What an optimal P, Q and G certificate looks like

Example 1: the radical C₂Cl (SMILES [C]#CCl), in 3-21G

The radical C₂Cl (SMILES [C]#CCl, with its heavy atoms numbered from the left). Its nuclei are fixed at these points, in Å:
C1 −0.111 −1.887 0
C2 0.191 −0.709 0
Cl −0.028 0.916 0
We keep 15 electrons in 24 localized ROHF/3-21G orbitals of the doublet, and freeze 14 core electrons. Filled in Hartree–Fock: 1 = sp(C1), 2 = σ(C1–C2), 3 = πz(C1–C2), 4 = σ(C2–Cl), 5 = s(Cl), 6 = p(Cl), 7 = pz(Cl). Half filled: 8 = π(C1–C2). Empty: 9 = πz*(C1–C2), 10 = π*(C1–C2), 11 = σ*(C1–C2), 12 = σ*(C2–Cl). Outer (empty, and beyond the valence shells): 13–16 = s, px, py, pz on C1; 17–20 = s, px, py, pz on C2; 21–24 = s, px, py, pz on Cl.

H is the Hamiltonian in these orbitals, defined by its integrals rounded to doubles, and E₀ is its lowest doublet energy, in this finite basis and not the continuum. Energies are in millihartree, measured from the Hartree–Fock energy, rounded to −532.38509 hartree. Hartree–Fock means the solution that our iterations reach, which need not be the lowest. Bounds are proved, rounding errors included, and other numbers are only computed. The bounds are rounded outwards, and the windows between them come from the printed numbers. A solve can stop short of its optimum, usually by under 0.1 millihartree, so two solves of the same program can differ slightly.

A lower bound L comes from a semidefinite program that writes H − L as a sum of squares, plus terms that vanish at this electron number and spin. The P, Q and G conditions supply the squares O†O in which O is a sum of terms a_p a_q (P), of terms a†_p a†_q (Q), or of terms a†_p a_q and a constant (G). We take the state with S_z = S.

An upper bound comes from a trial state, for which we try two or more choices of orbitals and starting point, suggested by a rough solve of a larger program that also has squares of cubic operators, and keep the most promising. Apart from the bound, we compute the state's second-order perturbation correction, from a random sample of its terms if there are too many to sum.

A selected-CI trial state of about 1 million determinants in natural orbitals gives E₀ ≤ −253.5, and second-order perturbation theory would lower its energy by 1.9. P, Q and G give E₀ ≥ −327.9, so the window between the bounds is 74.4 wide.

Each condition splits into blocks by the spin of O. Orbitals are numbered as above, with their spins. Every term of G has its Hartree–Fock mean subtracted. A block's weight is the sum of its squared coefficients, its rank counts its orthogonal squares that weigh over 1 millihartree, and its slack is the mean of its squares in the trial state. The slacks add up to the window, apart from rounding.
block | rank | weight | slack
same-spin P | 204 | 16000 | 4.66
opposite-spin P | 244 | 20000 | 9.63
same-spin Q | 13 | 480 | 1.53
opposite-spin Q | 32 | 2200 | 6.68
spin-conserving G | 212 | 29000 | 42.60
spin-flip G | 153 | 7200 | 9.20

Let Z be a block's Gram matrix, so that its squares sum to Σ Z_AB A†B over its terms A and B. A term's weight is Z_AA. Completing the square on A splits off Z_AA O†O, with O = Σ_B (Z_AB/Z_AA) B. The bound is tight only if O nearly annihilates the ground state. If Hartree–Fock dominates that state, O is built mostly of terms that annihilate Hartree–Fock, and uses the other terms X to cancel what correlation leaves. If X is nearly orthogonal to the rest of those, its best coefficient is about −Σ_B c_B ⟨X†B⟩/⟨X†X⟩, where the c_B are the coefficients of the terms that annihilate Hartree–Fock. Below, means are in the trial state, in thousandths.

Same-spin P. Here are some of its heaviest terms.
term | orbitals | weight
a13↑ a1↑ | outer s(C1) and sp(C1) | 420
a13↓ a1↓ | outer s(C1) and sp(C1) | 270
a24↓ a7↓ | outer pz(Cl) and pz(Cl) | 240
a11↓ a2↓ | σ*(C1–C2) and σ(C1–C2) | 220
a15↑ a1↑ | outer py(C1) and sp(C1) | 220
a22↓ a6↓ | outer px(Cl) and p(Cl) | 210
a17↑ a4↑ | outer s(C2) and σ(C2–Cl) | 190
a20↓ a3↓ | outer pz(C2) and πz(C1–C2) | 190

Complete the square on a13↑ a1↑. Its largest terms are these.
term B | orbitals | coefficient | ⟨B†B⟩
a13↑ a1↑ | outer s(C1) and sp(C1) | 1.00 | 0.67
a15↑ a1↑ | outer py(C1) and sp(C1) | −0.45 | 1.0
a16↑ a3↑ | outer pz(C1) and πz(C1–C2) | 0.20 | 0.34
a14↑ a8↑ | outer px(C1) and π(C1–C2) | 0.18 | 0.46
a14↑ a1↑ | outer px(C1) and sp(C1) | −0.13 | 1.5
a14↑ a10↑ | outer px(C1) and π*(C1–C2) | 0.12 | 0.055
a16↑ a9↑ | outer pz(C1) and πz*(C1–C2) | 0.11 | 0.043
a13↑ a8↑ | outer s(C1) and π(C1–C2) | 0.10 | 2.7
With only the terms that annihilate Hartree–Fock, ⟨O†O⟩ would be 0.15. With all its terms it is 0.15.

Complete the square on a20↓ a3↓. Its largest terms are these.
term B | orbitals | coefficient | ⟨B†B⟩
a20↓ a3↓ | outer pz(C2) and πz(C1–C2) | 1.00 | 0.42
a17↓ a2↓ | outer s(C2) and σ(C1–C2) | 0.48 | 0.75
a17↓ a4↓ | outer s(C2) and σ(C2–Cl) | 0.43 | 1.0
a11↓ a2↓ | σ*(C1–C2) and σ(C1–C2) | 0.35 | 1.9
a18↓ a8↓ | outer px(C2) and π(C1–C2) | 0.24 | 0.43
a19↓ a4↓ | outer py(C2) and σ(C2–Cl) | 0.23 | 0.75
With only the terms that annihilate Hartree–Fock, ⟨O†O⟩ would be 0.27. With all its terms it is 0.26.

Opposite-spin P. Here are some of its heaviest terms.
term | orbitals | weight
a13↑ a13↓ | outer s(C1) | 330
a15↑ a15↓ | outer py(C1) | 260
a1↑ a13↓ | sp(C1) and outer s(C1) | 240
a14↑ a14↓ | outer px(C1) | 240
a16↑ a16↓ | outer pz(C1) | 230
a17↑ a17↓ | outer s(C2) | 200
a15↑ a13↓ | outer py(C1) and outer s(C1) | 190
a13↑ a15↓ | outer s(C1) and outer py(C1) | 190

Complete the square on a13↑ a13↓. The largest term of O that doesn't annihilate Hartree–Fock is X = a1↑ a1↓, for sp(C1), with ⟨X†X⟩ = 153. The largest that do are these.
term B | orbitals | coefficient | ⟨B†B⟩ | ⟨X†B⟩
a13↑ a13↓ | outer s(C1) | 1.00 | 0.17 | −4
a15↑ a15↓ | outer py(C1) | 0.23 | 0.082 | −1
a14↑ a14↓ | outer px(C1) | 0.21 | 0.31 | −3
a16↑ a16↓ | outer pz(C1) | 0.21 | 0.35 | −1
a15↑ a13↓ | outer py(C1) and outer s(C1) | −0.17 | 0.11 | 2
a13↑ a15↓ | outer s(C1) and outer py(C1) | −0.16 | 0.037 | 0
These suggest −(−1.00·4 − 0.23·1 − 0.21·3 − 0.21·1 − 0.17·2)/153 = 0.035 for the coefficient of X, and the certificate has 0.108.
With only the terms that annihilate Hartree–Fock, ⟨O†O⟩ would be 1.7. With all its terms it is 0.60.

Complete the square on a1↑ a13↓. The largest term of O that doesn't annihilate Hartree–Fock is X = a1↑ a1↓, for sp(C1), with ⟨X†X⟩ = 153. The largest that do are these.
term B | orbitals | coefficient | ⟨B†B⟩ | ⟨X†B⟩
a1↑ a13↓ | sp(C1) and outer s(C1) | 1.00 | 0.82 | 3
a13↑ a1↓ | outer s(C1) and sp(C1) | −0.53 | 0.31 | −2
a15↑ a1↓ | outer py(C1) and sp(C1) | 0.39 | 0.43 | −1
a1↑ a15↓ | sp(C1) and outer py(C1) | −0.32 | 0.46 | 2
a3↑ a16↓ | πz(C1–C2) and outer pz(C1) | 0.22 | 1.3 | 0
a8↑ a14↓ | π(C1–C2) and outer px(C1) | 0.20 | 1.3 | 0
a16↑ a3↓ | outer pz(C1) and πz(C1–C2) | −0.17 | 1.5 | 0
a10↑ a14↓ | π*(C1–C2) and outer px(C1) | 0.17 | 0.12 | 1
These suggest −(1.00·3 + 0.53·2 − 0.39·1 − 0.32·2 + 0.17·1)/153 = −0.021 for the coefficient of X, and the certificate has −0.014.
With only the terms that annihilate Hartree–Fock, ⟨O†O⟩ would be 0.30. With all its terms it is 0.26.

Same-spin Q. Here are some of its heaviest terms.
term | orbitals | weight
a†12↑ a†4↑ | σ*(C2–Cl) and σ(C2–Cl) | 130
a†12↓ a†4↓ | σ*(C2–Cl) and σ(C2–Cl) | 64
a†9↑ a†3↑ | πz*(C1–C2) and πz(C1–C2) | 27
a†7↓ a†6↓ | pz(Cl) and p(Cl) | 23
a†10↑ a†8↑ | π*(C1–C2) and π(C1–C2) | 21
a†11↑ a†2↑ | σ*(C1–C2) and σ(C1–C2) | 15
a†12↑ a†5↑ | σ*(C2–Cl) and s(Cl) | 14
a†7↑ a†6↑ | pz(Cl) and p(Cl) | 11

Complete the square on a†12↑ a†4↑. The largest term of O that doesn't annihilate Hartree–Fock is X = a†19↑ a†12↑, for outer py(C2) and σ*(C2–Cl), with ⟨X†X⟩ = 979. The largest that do are these.
term B | orbitals | coefficient | ⟨B†B⟩ | ⟨X†B⟩
a†12↑ a†4↑ | σ*(C2–Cl) and σ(C2–Cl) | 1.00 | 4.3 | −6
a†9↑ a†3↑ | πz*(C1–C2) and πz(C1–C2) | −0.24 | 8.8 | 0
a†23↑ a†5↑ | outer py(Cl) and s(Cl) | −0.19 | 6.0 | 0
a†10↑ a†8↑ | π*(C1–C2) and π(C1–C2) | −0.18 | 10.3 | 0
a†23↑ a†4↑ | outer py(Cl) and σ(C2–Cl) | −0.17 | 14.7 | 0
These suggest −(−1.00·6)/979 = 0.006 for the coefficient of X, and the certificate has 0.008.
With only the terms that annihilate Hartree–Fock, ⟨O†O⟩ would be 4.3. With all its terms it is 4.1.

Opposite-spin Q. Here are some of its heaviest terms.
term | orbitals | weight
a†5↑ a†5↓ | s(Cl) | 330
a†4↑ a†4↓ | σ(C2–Cl) | 130
a†1↑ a†1↓ | sp(C1) | 130
a†2↑ a†2↓ | σ(C1–C2) | 130
a†6↑ a†6↓ | p(Cl) | 120
a†7↑ a†5↓ | pz(Cl) and s(Cl) | 79
a†5↑ a†6↓ | s(Cl) and p(Cl) | 74
a†6↑ a†5↓ | p(Cl) and s(Cl) | 73

Complete the square on a†5↑ a†5↓. The largest term of O that doesn't annihilate Hartree–Fock is X = a†12↑ a†12↓, for σ*(C2–Cl), with ⟨X†X⟩ = 970. The largest that do are these.
term B | orbitals | coefficient | ⟨B†B⟩ | ⟨X†B⟩
a†5↑ a†5↓ | s(Cl) | 1.00 | 2.3 | −27
a†7↑ a†7↓ | pz(Cl) | 0.30 | 2.4 | −15
a†6↑ a†6↓ | p(Cl) | 0.27 | 2.1 | −15
a†4↑ a†4↓ | σ(C2–Cl) | 0.12 | 6.5 | −71
a†12↑ a†4↓ | σ*(C2–Cl) and σ(C2–Cl) | −0.09 | 12.2 | 4
These suggest −(−1.00·27 − 0.30·15 − 0.27·15 − 0.12·71 − 0.09·4)/970 = 0.046 for the coefficient of X, and the certificate has 0.071.
With only the terms that annihilate Hartree–Fock, ⟨O†O⟩ would be 5.4. With all its terms it is 2.6.

Spin-conserving G. Here are some of its heaviest terms.
term | orbitals | weight
a†2↓ a11↓ | σ*(C1–C2) → σ(C1–C2) | 420
a†2↑ a11↑ | σ*(C1–C2) → σ(C1–C2) | 410
a†1↑ a13↑ | outer s(C1) → sp(C1) | 400
a†4↑ a12↑ | σ*(C2–Cl) → σ(C2–Cl) | 320
a†4↓ a12↓ | σ*(C2–Cl) → σ(C2–Cl) | 320
a†5↓ a5↓ | s(Cl) | 270
a†7↓ a24↓ | outer pz(Cl) → pz(Cl) | 250
a†7↑ a24↑ | outer pz(Cl) → pz(Cl) | 240

Complete the square on a†2↓ a11↓. The largest term of O that doesn't annihilate Hartree–Fock is X = a†9↑ a3↑, for πz(C1–C2) → πz*(C1–C2), with ⟨X†X⟩ = 917. The largest that do are these.
term B | orbitals | coefficient | ⟨B†B⟩ | ⟨X†B⟩
a†2↓ a11↓ | σ*(C1–C2) → σ(C1–C2) | 1.00 | 5.1 | −32
a†2↑ a11↑ | σ*(C1–C2) → σ(C1–C2) | 0.73 | 6.4 | −15
a†2↓ a17↓ | outer s(C2) → σ(C1–C2) | 0.35 | 0.71 | 2
a†2↓ a13↓ | outer s(C1) → σ(C1–C2) | −0.32 | 0.70 | 3
a†3↓ a9↓ | πz*(C1–C2) → πz(C1–C2) | 0.31 | 31.3 | −120
a†2↓ a15↓ | outer py(C1) → σ(C1–C2) | −0.27 | 0.36 | −1
These suggest −(−1.00·32 − 0.73·15 + 0.35·2 − 0.32·3 − 0.31·120 + 0.27·1)/917 = 0.087 for the coefficient of X, and the certificate has 0.148.
With only the terms that annihilate Hartree–Fock, ⟨O†O⟩ would be 76.2. With all its terms it is 3.8.

Complete the square on a†7↑ a24↑. The largest term of O that doesn't annihilate Hartree–Fock is X = a†24↓ a7↓, for pz(Cl) → outer pz(Cl), with ⟨X†X⟩ = 991. The largest that do are these.
term B | orbitals | coefficient | ⟨B†B⟩ | ⟨X†B⟩
a†7↑ a24↑ | outer pz(Cl) → pz(Cl) | 1.00 | 3.9 | −35
a†7↓ a24↓ | outer pz(Cl) → pz(Cl) | 0.84 | 4.0 | 0
a†5↑ a21↑ | outer s(Cl) → s(Cl) | 0.51 | 2.4 | −20
a†6↑ a22↑ | outer px(Cl) → p(Cl) | 0.51 | 3.5 | −23
a†5↓ a21↓ | outer s(Cl) → s(Cl) | 0.42 | 2.4 | −11
a†6↓ a22↓ | outer px(Cl) → p(Cl) | 0.35 | 3.5 | −17
a†4↑ a23↑ | outer py(Cl) → σ(C2–Cl) | −0.30 | 1.0 | 12
These suggest −(−1.00·35 − 0.51·20 − 0.51·23 − 0.42·11 − 0.35·17 − 0.30·12)/991 = 0.072 for the coefficient of X, and the certificate has 0.110.
With only the terms that annihilate Hartree–Fock, ⟨O†O⟩ would be 61.6. With all its terms it is 4.2.

Spin-flip G. Here are some of its heaviest terms.
term | orbitals | weight
a†2↓ a11↑ | σ*(C1–C2) → σ(C1–C2) | 120
a†1↑ a13↓ | outer s(C1) → sp(C1) | 100
a†2↑ a11↓ | σ*(C1–C2) → σ(C1–C2) | 100
a†5↑ a5↓ | s(Cl) | 100
a†4↑ a12↓ | σ*(C2–Cl) → σ(C2–Cl) | 78
a†13↑ a13↓ | outer s(C1) | 78
a†4↓ a12↑ | σ*(C2–Cl) → σ(C2–Cl) | 74
a†4↓ a17↑ | outer s(C2) → σ(C2–Cl) | 72

Complete the square on a†2↓ a11↑. The largest term of O that doesn't annihilate Hartree–Fock is X = a†11↓ a2↑, for σ(C1–C2) → σ*(C1–C2), with ⟨X†X⟩ = 983. The largest that do are these.
term B | orbitals | coefficient | ⟨B†B⟩ | ⟨X†B⟩
a†2↓ a11↑ | σ*(C1–C2) → σ(C1–C2) | 1.00 | 2.9 | 34
a†2↓ a17↑ | outer s(C2) → σ(C1–C2) | 0.37 | 0.41 | 2
a†3↓ a20↑ | outer pz(C2) → πz(C1–C2) | 0.29 | 0.88 | 3
a†2↓ a13↑ | outer s(C1) → σ(C1–C2) | −0.28 | 0.40 | −3
a†3↓ a16↑ | outer pz(C1) → πz(C1–C2) | −0.27 | 0.61 | −2
These suggest −(1.00·34 + 0.37·2 + 0.29·3 + 0.28·3 + 0.27·2)/983 = −0.038 for the coefficient of X, and the certificate has −0.064.
With only the terms that annihilate Hartree–Fock, ⟨O†O⟩ would be 5.5. With all its terms it is 2.0.

Complete the square on a†4↓ a17↑. The largest term of O that doesn't annihilate Hartree–Fock is X = a†12↓ a4↑, for σ(C2–Cl) → σ*(C2–Cl), with ⟨X†X⟩ = 974. The largest that do are these.
term B | orbitals | coefficient | ⟨B†B⟩ | ⟨X†B⟩
a†4↓ a17↑ | outer s(C2) → σ(C2–Cl) | 1.00 | 0.21 | −4
a†4↓ a19↑ | outer py(C2) → σ(C2–Cl) | 0.48 | 0.16 | −4
a†3↓ a20↑ | outer pz(C2) → πz(C1–C2) | 0.30 | 0.88 | −2
a†4↓ a12↑ | σ*(C2–Cl) → σ(C2–Cl) | −0.29 | 7.3 | 71
a†6↓ a18↑ | outer px(C2) → p(Cl) | 0.28 | 0.18 | −2
a†7↓ a20↑ | outer pz(C2) → pz(Cl) | 0.22 | 0.14 | −1
a†8↓ a18↑ | outer px(C2) → π(C1–C2) | 0.19 | 1.1 | −1
a†5↓ a17↑ | outer s(C2) → s(Cl) | −0.17 | 0.048 | 0
These suggest −(−1.00·4 − 0.48·4 − 0.30·2 − 0.29·71 − 0.28·2 − 0.22·1 − 0.19·1)/974 = 0.029 for the coefficient of X, and the certificate has 0.047.
With only the terms that annihilate Hartree–Fock, ⟨O†O⟩ would be 2.0. With all its terms it is 1.2.

Example 2: the radical CHCl₂O (SMILES O[C](Cl)Cl) with its O–C bond stretched to 2.20 Å, in 6-31G

The definitions and methods carry over from above, with every symbol now referring to this example.

The radical CHCl₂O (SMILES O[C](Cl)Cl, with its heavy atoms numbered from the left), with its O–C bond stretched from 1.35 to 2.20 Å. Its nuclei are fixed at these points, in Å:
O −0.286 2.301 0.048
C 0.355 0.197 0.01
Cl3 0.013 −0.685 −1.447
Cl4 0.011 −0.626 1.47
H −0.256 2.688 −0.837
We keep 25 electrons in 34 localized ROHF/6-31G orbitals of the doublet, and freeze 24 core electrons. Filled in Hartree–Fock: 1 = sp(O), 2 = p(O), 3 = σ(O–C), 4 = σ(O–H), 5 = σ(C–Cl3), 6 = σ(C–Cl4), 7 = s(Cl3), 8 = p(Cl3), 9 = p′(Cl3), 10 = s(Cl4), 11 = p(Cl4), 12 = p′(Cl4). Half filled: 13 = sp(C). Empty: 14 = σ*(O–C), 15 = σ*(O–H), 16 = σ*(C–Cl3), 17 = σ*(C–Cl4). Outer (empty, and beyond the valence shells): 18–21 = s, px, py, pz on O; 22–25 = s, px, py, pz on C; 26–29 = s, px, py, pz on Cl3; 30–33 = s, px, py, pz on Cl4; 34 = s on H.

Energies are in millihartree, measured from the Hartree–Fock energy, rounded to −1031.94550 hartree.

A selected-CI trial state of about 1.9 million determinants in localized orbitals gives E₀ ≤ −358.1, and second-order perturbation theory would lower its energy by 7.7. P, Q and G give E₀ ≥ −480.1, so the window between the bounds is 122.0 wide.

block | rank | weight | slack
same-spin P | 267 | 16000 | 6.45
opposite-spin P | 349 | 17000 | 11.93
same-spin Q | 45 | 970 | 2.92
opposite-spin Q | 80 | 5000 | 13.22
spin-conserving G | 432 | 42000 | 73.64
spin-flip G | 309 | 9800 | 13.73

Same-spin P. Here are some of its heaviest terms.
term | orbitals | weight
a19↑ a2↑ | outer px(O) and p(O) | 340
a19↓ a2↓ | outer px(O) and p(O) | 300
a34↓ a4↓ | outer s(H) and σ(O–H) | 300
a18↑ a2↑ | outer s(O) and p(O) | 270
a18↓ a1↓ | outer s(O) and sp(O) | 260
a18↓ a2↓ | outer s(O) and p(O) | 250
a34↑ a4↑ | outer s(H) and σ(O–H) | 250
a18↑ a1↑ | outer s(O) and sp(O) | 240

Complete the square on a19↑ a2↑. The largest term of O that doesn't annihilate Hartree–Fock is X = a3↑ a2↑, for σ(O–C) and p(O), with ⟨X†X⟩ = 893. The largest that do are these.
term B | orbitals | coefficient | ⟨B†B⟩ | ⟨X†B⟩
a19↑ a2↑ | outer px(O) and p(O) | 1.00 | 1.2 | −10
a18↑ a1↑ | outer s(O) and sp(O) | 0.48 | 0.85 | 0
a18↑ a4↑ | outer s(O) and σ(O–H) | 0.32 | 3.4 | 0
a21↑ a4↑ | outer pz(O) and σ(O–H) | −0.22 | 2.5 | 0
a21↑ a1↑ | outer pz(O) and sp(O) | 0.21 | 1.9 | 0
a19↑ a3↑ | outer px(O) and σ(O–C) | 0.17 | 6.7 | −1
These suggest −(−1.00·10 − 0.17·1)/893 = 0.011 for the coefficient of X, and the certificate has 0.009.
With only the terms that annihilate Hartree–Fock, ⟨O†O⟩ would be 0.54. With all its terms it is 0.46.

Complete the square on a18↓ a1↓. Its largest terms are these.
term B | orbitals | coefficient | ⟨B†B⟩
a18↓ a1↓ | outer s(O) and sp(O) | 1.00 | 0.73
a21↓ a1↓ | outer pz(O) and sp(O) | 0.66 | 1.8
a19↓ a2↓ | outer px(O) and p(O) | 0.62 | 0.91
a20↓ a3↓ | outer py(O) and σ(O–C) | −0.45 | 1.2
a15↓ a4↓ | σ*(O–H) and σ(O–H) | −0.30 | 2.3
a21↓ a4↓ | outer pz(O) and σ(O–H) | −0.29 | 2.5
With only the terms that annihilate Hartree–Fock, ⟨O†O⟩ would be 0.42. With all its terms it is 0.42.

Opposite-spin P. Here are some of its heaviest terms.
term | orbitals | weight
a34↑ a34↓ | outer s(H) | 310
a20↑ a20↓ | outer py(O) | 190
a34↑ a4↓ | outer s(H) and σ(O–H) | 190
a18↑ a18↓ | outer s(O) | 180
a21↑ a21↓ | outer pz(O) | 180
a19↑ a19↓ | outer px(O) | 170
a4↑ a34↓ | σ(O–H) and outer s(H) | 170
a19↑ a2↓ | outer px(O) and p(O) | 150

Complete the square on a34↑ a34↓. The largest term of O that doesn't annihilate Hartree–Fock is X = a4↑ a4↓, for σ(O–H), with ⟨X†X⟩ = 979. The largest that do are these.
term B | orbitals | coefficient | ⟨B†B⟩ | ⟨X†B⟩
a34↑ a34↓ | outer s(H) | 1.00 | 0.43 | −18
a15↑ a15↓ | σ*(O–H) | 0.43 | 8.1 | −79
a15↑ a34↓ | σ*(O–H) and outer s(H) | 0.30 | 0.18 | −11
a34↑ a15↓ | outer s(H) and σ*(O–H) | 0.29 | 0.18 | −11
a4↑ a34↓ | σ(O–H) and outer s(H) | −0.26 | 0.31 | 1
a34↑ a4↓ | outer s(H) and σ(O–H) | −0.21 | 0.35 | 1
These suggest −(−1.00·18 − 0.43·79 − 0.30·11 − 0.29·11 − 0.26·1 − 0.21·1)/979 = 0.060 for the coefficient of X, and the certificate has 0.081.
With only the terms that annihilate Hartree–Fock, ⟨O†O⟩ would be 4.6. With all its terms it is 0.70.

Complete the square on a21↑ a21↓. The largest term of O that doesn't annihilate Hartree–Fock is X = a4↑ a4↓, for σ(O–H), with ⟨X†X⟩ = 979. The largest that do are these.
term B | orbitals | coefficient | ⟨B†B⟩ | ⟨X†B⟩
a21↑ a21↓ | outer pz(O) | 1.00 | 0.84 | −11
a18↑ a18↓ | outer s(O) | 0.42 | 0.67 | −5
a15↑ a15↓ | σ*(O–H) | 0.35 | 8.1 | −79
a20↑ a20↓ | outer py(O) | 0.23 | 0.42 | −4
a19↑ a19↓ | outer px(O) | 0.22 | 2.7 | −4
These suggest −(−1.00·11 − 0.42·5 − 0.35·79 − 0.23·4 − 0.22·4)/979 = 0.043 for the coefficient of X, and the certificate has 0.076.
With only the terms that annihilate Hartree–Fock, ⟨O†O⟩ would be 7.8. With all its terms it is 1.4.

Same-spin Q. Here are some of its heaviest terms.
term | orbitals | weight
a†16↑ a†5↑ | σ*(C–Cl3) and σ(C–Cl3) | 85
a†17↑ a†6↑ | σ*(C–Cl4) and σ(C–Cl4) | 83
a†16↓ a†5↓ | σ*(C–Cl3) and σ(C–Cl3) | 57
a†17↓ a†6↓ | σ*(C–Cl4) and σ(C–Cl4) | 57
a†14↑ a†3↑ | σ*(O–C) and σ(O–C) | 27
a†12↓ a†11↓ | p′(Cl4) and p(Cl4) | 21
a†9↓ a†8↓ | p′(Cl3) and p(Cl3) | 20
a†13↓ a†6↓ | sp(C) and σ(C–Cl4) | 18

Complete the square on a†16↑ a†5↑. Its largest terms are these.
term B | orbitals | coefficient | ⟨B†B⟩
a†16↑ a†5↑ | σ*(C–Cl3) and σ(C–Cl3) | 1.00 | 3.8
a†17↑ a†6↑ | σ*(C–Cl4) and σ(C–Cl4) | 0.36 | 3.6
a†26↑ a†7↑ | outer s(Cl3) and s(Cl3) | 0.16 | 3.4
a†29↑ a†7↑ | outer pz(Cl3) and s(Cl3) | 0.15 | 5.1
a†14↑ a†9↑ | σ*(O–C) and p′(Cl3) | −0.13 | 5.0
a†28↑ a†9↑ | outer py(Cl3) and p′(Cl3) | 0.12 | 5.7
a†16↑ a†8↑ | σ*(C–Cl3) and p(Cl3) | −0.12 | 5.7
With only the terms that annihilate Hartree–Fock, ⟨O†O⟩ would be 3.2. With all its terms it is 3.2.

Opposite-spin Q. Here are some of its heaviest terms.
term | orbitals | weight
a†10↑ a†10↓ | s(Cl4) | 360
a†7↑ a†7↓ | s(Cl3) | 360
a†1↑ a†1↓ | sp(O) | 310
a†2↑ a†2↓ | p(O) | 160
a†6↑ a†6↓ | σ(C–Cl4) | 130
a†5↑ a†5↓ | σ(C–Cl3) | 130
a†11↑ a†11↓ | p(Cl4) | 120
a†12↑ a†12↓ | p′(Cl4) | 120

Complete the square on a†10↑ a†10↓. The largest term of O that doesn't annihilate Hartree–Fock is X = a†17↑ a†17↓, for σ*(C–Cl4), with ⟨X†X⟩ = 965. The largest that do are these.
term B | orbitals | coefficient | ⟨B†B⟩ | ⟨X†B⟩
a†10↑ a†10↓ | s(Cl4) | 1.00 | 1.8 | −24
a†12↑ a†12↓ | p′(Cl4) | 0.27 | 2.2 | −14
a†11↑ a†11↓ | p(Cl4) | 0.27 | 2.3 | −15
a†6↑ a†6↓ | σ(C–Cl4) | 0.13 | 7.2 | −73
a†30↑ a†10↓ | outer s(Cl4) and s(Cl4) | −0.11 | 5.2 | 0
a†17↑ a†6↓ | σ*(C–Cl4) and σ(C–Cl4) | −0.09 | 9.8 | 22
a†10↑ a†30↓ | s(Cl4) and outer s(Cl4) | −0.09 | 4.8 | 0
a†6↑ a†17↓ | σ(C–Cl4) and σ*(C–Cl4) | −0.08 | 8.9 | 4
These suggest −(−1.00·24 − 0.27·14 − 0.27·15 − 0.13·73 − 0.09·22 − 0.08·4)/965 = 0.045 for the coefficient of X, and the certificate has 0.072.
With only the terms that annihilate Hartree–Fock, ⟨O†O⟩ would be 4.7. With all its terms it is 2.9.

Spin-conserving G. Here are some of its heaviest terms.
term | orbitals | weight
a†4↓ a34↓ | outer s(H) → σ(O–H) | 430
a†4↓ a15↓ | σ*(O–H) → σ(O–H) | 420
a†2↑ a19↑ | outer px(O) → p(O) | 390
a†4↑ a34↑ | outer s(H) → σ(O–H) | 380
a†4↓ a4↓ | σ(O–H) | 360
a†1↓ a18↓ | outer s(O) → sp(O) | 340
a†2↓ a19↓ | outer px(O) → p(O) | 320
a†1↑ a18↑ | outer s(O) → sp(O) | 310

Complete the square on a†4↓ a34↓. The largest term of O that doesn't annihilate Hartree–Fock is X = a†15↑ a4↑, for σ(O–H) → σ*(O–H), with ⟨X†X⟩ = 983. The largest that do are these.
term B | orbitals | coefficient | ⟨B†B⟩ | ⟨X†B⟩
a†4↓ a34↓ | outer s(H) → σ(O–H) | 1.00 | 0.72 | −11
a†4↑ a34↑ | outer s(H) → σ(O–H) | 0.48 | 0.71 | 0
a†4↓ a15↓ | σ*(O–H) → σ(O–H) | 0.32 | 10.9 | −79
a†4↑ a4↑ | σ(O–H) | −0.19 | 14.1 | 2
a†4↓ a4↓ | σ(O–H) | −0.18 | 14.5 | −1
a†15↑ a15↑ | σ*(O–H) | −0.16 | 13.3 | −2
These suggest −(−1.00·11 − 0.32·79 − 0.19·2 + 0.18·1 + 0.16·2)/983 = 0.037 for the coefficient of X, and the certificate has 0.047.
With only the terms that annihilate Hartree–Fock, ⟨O†O⟩ would be 4.7. With all its terms it is 0.92.

Complete the square on a†4↓ a4↓. The largest term of O that doesn't annihilate Hartree–Fock is X = a†14↑ a3↑, for σ(O–C) → σ*(O–C), with ⟨X†X⟩ = 869. The largest that do are these.
term B | orbitals | coefficient | ⟨B†B⟩
a†4↓ a4↓ | σ(O–H) | 1.00 | 14.5
a†4↑ a4↑ | σ(O–H) | 0.77 | 14.1
a†15↓ a15↓ | σ*(O–H) | 0.72 | 13.2
a†15↑ a15↑ | σ*(O–H) | 0.67 | 13.3
a†34↓ a34↓ | outer s(H) | 0.43 | 0.86
a†2↑ a2↑ | p(O) | 0.39 | 10.8
a†34↑ a34↑ | outer s(H) | 0.38 | 0.91
None of these overlaps much with X, whose coefficient is 0.164.
With only the terms that annihilate Hartree–Fock, ⟨O†O⟩ would be 64.2. With all its terms it is 8.4.

Spin-flip G. Here are some of its heaviest terms.
term | orbitals | weight
a†4↓ a34↑ | outer s(H) → σ(O–H) | 200
a†4↑ a34↓ | outer s(H) → σ(O–H) | 170
a†4↓ a15↑ | σ*(O–H) → σ(O–H) | 170
a†4↑ a15↓ | σ*(O–H) → σ(O–H) | 140
a†10↑ a10↓ | s(Cl4) | 110
a†7↑ a7↓ | s(Cl3) | 110
a†2↑ a19↓ | outer px(O) → p(O) | 87
a†4↑ a4↓ | σ(O–H) | 86

Complete the square on a†4↓ a34↑. The largest term of O that doesn't annihilate Hartree–Fock is X = a†15↓ a4↑, for σ(O–H) → σ*(O–H), with ⟨X†X⟩ = 981. The largest that do are these.
term B | orbitals | coefficient | ⟨B†B⟩ | ⟨X†B⟩
a†4↓ a34↑ | outer s(H) → σ(O–H) | 1.00 | 0.56 | 11
a†4↓ a15↑ | σ*(O–H) → σ(O–H) | 0.41 | 8.0 | 79
a†15↓ a34↑ | outer s(H) → σ*(O–H) | 0.18 | 0.73 | 1
a†3↓ a34↑ | outer s(H) → σ(O–C) | −0.10 | 0.18 | −2
a†4↓ a18↑ | outer s(O) → σ(O–H) | −0.08 | 0.51 | −2
a†21↓ a34↑ | outer s(H) → outer pz(O) | 0.08 | 0.89 | 0
These suggest −(1.00·11 + 0.41·79 + 0.18·1 + 0.10·2 + 0.08·2)/981 = −0.045 for the coefficient of X, and the certificate has −0.052.
With only the terms that annihilate Hartree–Fock, ⟨O†O⟩ would be 2.9. With all its terms it is 0.46.

Complete the square on a†4↑ a15↓. The largest term of O that doesn't annihilate Hartree–Fock is X = a†15↑ a4↓, for σ(O–H) → σ*(O–H), with ⟨X†X⟩ = 980. The largest that do are these.
term B | orbitals | coefficient | ⟨B†B⟩ | ⟨X†B⟩
a†4↑ a15↓ | σ*(O–H) → σ(O–H) | 1.00 | 7.9 | 79
a†4↑ a34↓ | outer s(H) → σ(O–H) | 0.44 | 0.56 | 11
a†2↑ a19↓ | outer px(O) → p(O) | −0.27 | 3.0 | −9
a†15↑ a34↓ | outer s(H) → σ*(O–H) | 0.23 | 0.69 | 1
a†1↑ a18↓ | outer s(O) → sp(O) | −0.22 | 1.2 | −7
These suggest −(1.00·79 + 0.44·11 + 0.27·9 + 0.23·1 + 0.22·7)/980 = −0.090 for the coefficient of X, and the certificate has −0.105.
With only the terms that annihilate Hartree–Fock, ⟨O†O⟩ would be 12.3. With all its terms it is 2.3.